Handy–Bessis bounds for a superconducting island with Josephson energy −6 cos φ + 0.4 cos 2φ + 2.4 cos 4φ

A superconducting island has H = 4n² + V in units of its charging energy e²/2C, with V = −6 cos φ + 0.4 cos 2φ + 2.4 cos 4φ. The phase φ has period 2π, and n = −i d/dφ counts Cooper pairs, with no cut-off. Bound the lowest level, E₀.

Bounds, including derived ones, are rounded outwards (lower ones down, upper ones up). Widths come from the printed numbers.

The lowest state has no node, so cₜ = ∫ψ cos tφ dφ are the moments of a positive measure. For a test function h, (H − E)h = R with
  R = −4h″ + (−6 cos φ + 0.4 cos 2φ + 2.4 cos 4φ − E)h.
At E = E₀, ∫Rψ dφ = 0. Taking h = cos tφ gives
  1.2cₜ₊₄ + 0.2cₜ₊₂ − 3cₜ₊₁ + [4t² − E]cₜ − 3cₜ₋₁ + 0.2cₜ₋₂ + 1.2cₜ₋₄ = 0
With c₀ = 1, in terms of E, c₁, c₂ and c₃,
  c₄ = (5E + 30c₁ − 2c₂)/12
  c₅ = (15 − 21c₁ + 5Ec₁ + 15c₂ − 7c₃)/6
  c₆ = (−12 − 5E + 150c₁ − 1030c₂ + 60Ec₂ + 180c₃)/72
  c₇ = (−30 + 75E + 408c₁ − 10Ec₁ + 120c₂ − 2146c₃ + 60Ec₃)/72
  c₈ = (2280 − 9595E + 150E² − 61530c₁ + 1800Ec₁ + 7498c₂ − 120Ec₂ − 360c₃)/432

Their Toeplitz matrix must be positive. Where that fails, some h has R > 0, which the integral above forbids at E₀. At E = −3.7,
  h = 21 + 10 cos φ + 2 cos 2φ − cos 4φ
  h″ = −10 cos φ − 8 cos 2φ + 16 cos 4φ
  R = 46.9 − 53 cos φ + 20 cos 2φ + 11 cos 3φ − 16.9 cos 4φ + 15 cos 5φ + 2.2 cos 6φ − 1.2 cos 8φ
R is positive, with minimum 3.3 at φ ≈ ±0.628. As h > 0 too, the local energy E + R/h exceeds E, and E₀ > −3.7 (Barta).
At E = −2.84,
  h = 1626 + 1450 cos φ + 185 cos 2φ − 45 cos 3φ − 60 cos 4φ − 20 cos 5φ − cos 6φ
  h″ = −1450 cos φ − 740 cos 2φ + 405 cos 3φ + 960 cos 4φ + 500 cos 5φ + 36 cos 6φ
  R = 232.84 − 190 cos φ + 129.6 cos 2φ − 96.8 cos 3φ + 123.8 cos 4φ − 142.8 cos 5φ + 123.16 cos 6φ − 55 cos 7φ − 72.2 cos 8φ − 24 cos 9φ − 1.2 cos 10φ
R is positive, with minimum 13 at φ ≈ ±0.756. Also h > 0, so E₀ > −2.84.
At E = −1.5,
  h = −23 − 30 cos φ − 2 cos 2φ + cos 4φ
  h″ = 30 cos φ + 8 cos 2φ − 16 cos 4φ
  R = 56.3 − 27 cos φ + 43.6 cos 2φ − 39 cos 3φ + 9.9 cos 4φ − 39 cos 5φ − 2.2 cos 6φ + 1.2 cos 8φ
R is positive, with minimum 3.8 at φ = 0. Here h changes sign at φ ≈ ±2.52. Kept only where h < 0, so that hR < 0, the test function is a trial state of energy below E, so E₀ < −1.5.
At E = −2.7,
  h = −2980 − 2840 cos φ − 350 cos 2φ + 86 cos 3φ + 110 cos 4φ + 40 cos 5φ + cos 6φ
  h″ = 2840 cos φ + 1400 cos 2φ − 774 cos 3φ − 1760 cos 4φ − 1000 cos 5φ − 36 cos 6φ
  R = 536 − 497.6 cos φ + 128.2 cos 2φ + 80.2 cos 3φ − 262.8 cos 4φ + 384.2 cos 5φ − 371.3 cos 6φ + 108.2 cos 7φ + 132.2 cos 8φ + 48 cos 9φ + 1.2 cos 10φ
R is positive, with minimum 12 at φ ≈ ±1.93. Here h < 0, so the local energy E + R/h is below E, and E₀ < −2.7.
The table has the best bounds found as more moments are used, each with an exactly checked h. Diagonalization guides the search for E. The interval's width is relative to the first excitation energy, E₁ − E₀ ≈ 5.70.

moments up to | largest parity block | E₀ | width | seconds
harmonic 4 | 3 | [−6.8, 8.9] | 2.8 | 0.06
harmonic 6 | 4 | [−5.2, −0.3] | 0.86 | 0.04
harmonic 8 | 5 | [−3.4, −1.8] | 0.28 | 0.04
harmonic 10 | 6 | [−2.822, −2.725] | 0.017 | 0.05
harmonic 12 | 7 | [−2.783, −2.765] | 0.0032 | 0.06
harmonic 14 | 8 | [−2.77389, −2.77339] | 8.8×10⁻⁵ | 0.07
harmonic 16 | 9 | [−2.773670, −2.773606] | 1.1×10⁻⁵ | 0.09
harmonic 20 | 11 | [−2.77363809, −2.77363797] | 2.1×10⁻⁸ | 0.1

Perturbation theory about the free island multiplies its lowest state by 1 + h₁ + h₂ + …, with
  h₁ = (120 cos φ − 2 cos 2φ − 3 cos 4φ)/80
  h₂ = (−72000 cos φ + 217800 cos 2φ − 48800 cos 3φ + 60 cos 4φ − 14688 cos 5φ + 200 cos 6φ + 135 cos 8φ)/768000
Its partial sums, of the terms as rounded, compare with the best bounds on E₀ as follows.

order | energy term | sum | (sum − nearer bound)/(E₁ − E₀)
0 and 1 | 0 | 0 | 0.49
2 | −4.55 | −4.55 | −0.31
3 | 5409/16000 ≈ 0.34 | −4.21 | −0.25
4 | ≈ 4.37 | 0.16 | 0.51
5 | ≈ −0.86 | −0.70 | 0.36
6 | ≈ −8.96 | −9.66 | −1.2

Let E* be the lowest level for V = −3 cos φ + 0.4 cos 2φ + 2.4 cos 4φ. With test functions h,
  R = −4h″ + (−3 cos φ + 0.4 cos 2φ + 2.4 cos 4φ − E)h
  1.2cₜ₊₄ + 0.2cₜ₊₂ − 1.5cₜ₊₁ + [4t² − E]cₜ − 1.5cₜ₋₁ + 0.2cₜ₋₂ + 1.2cₜ₋₄ = 0
  c₄ = (5E + 15c₁ − 2c₂)/12
  c₅ = (15 − 42c₁ + 10Ec₁ + 15c₂ − 14c₃)/12
  c₆ = (−12 − 5E + 75c₁ − 1030c₂ + 60Ec₂ + 90c₃)/72
At E = −1,
  h = 39600 + 23600 cos φ + 950 cos 2φ − 900 cos 3φ − 1500 cos 4φ − 300 cos 5φ − cos 6φ
  h″ = −23600 cos φ − 3800 cos 2φ + 8100 cos 3φ + 24000 cos 4φ + 7500 cos 5φ + 36 cos 6φ
  R = 2590 + 875 cos φ − 1221.2 cos 2φ + 505 cos 3φ − 470.2 cos 4φ + 91.5 cos 5φ + 1145 cos 6φ − 1138.5 cos 7φ − 1800.2 cos 8φ − 360 cos 9φ − 1.2 cos 10φ
R is positive, with minimum 220 at φ = 0. Also h > 0, so E* > −1.
At E = −0.87,
  h = −39500 − 24000 cos φ − 1100 cos 2φ + 900 cos 3φ + 1500 cos 4φ + 300 cos 5φ + cos 6φ
  h″ = 24000 cos φ + 4400 cos 2φ − 8100 cos 3φ − 24000 cos 4φ − 7500 cos 5φ − 36 cos 6φ
  R = 3215 + 90 cos φ − 725.8 cos 2φ − 957 cos 3φ + 485.2 cos 4φ − 610.5 cos 5φ − 1325.13 cos 6φ + 1138.5 cos 7φ + 1800.2 cos 8φ + 360 cos 9φ + 1.2 cos 10φ
R is positive, with minimum 190 at φ ≈ ±0.341. Here h < 0, so the local energy E + R/h is below E, and E* < −0.87.
Moments up to harmonic 20 put E* in [−0.93924861, −0.93924851], and E* − E₀ in [1.83438936, 1.83438958].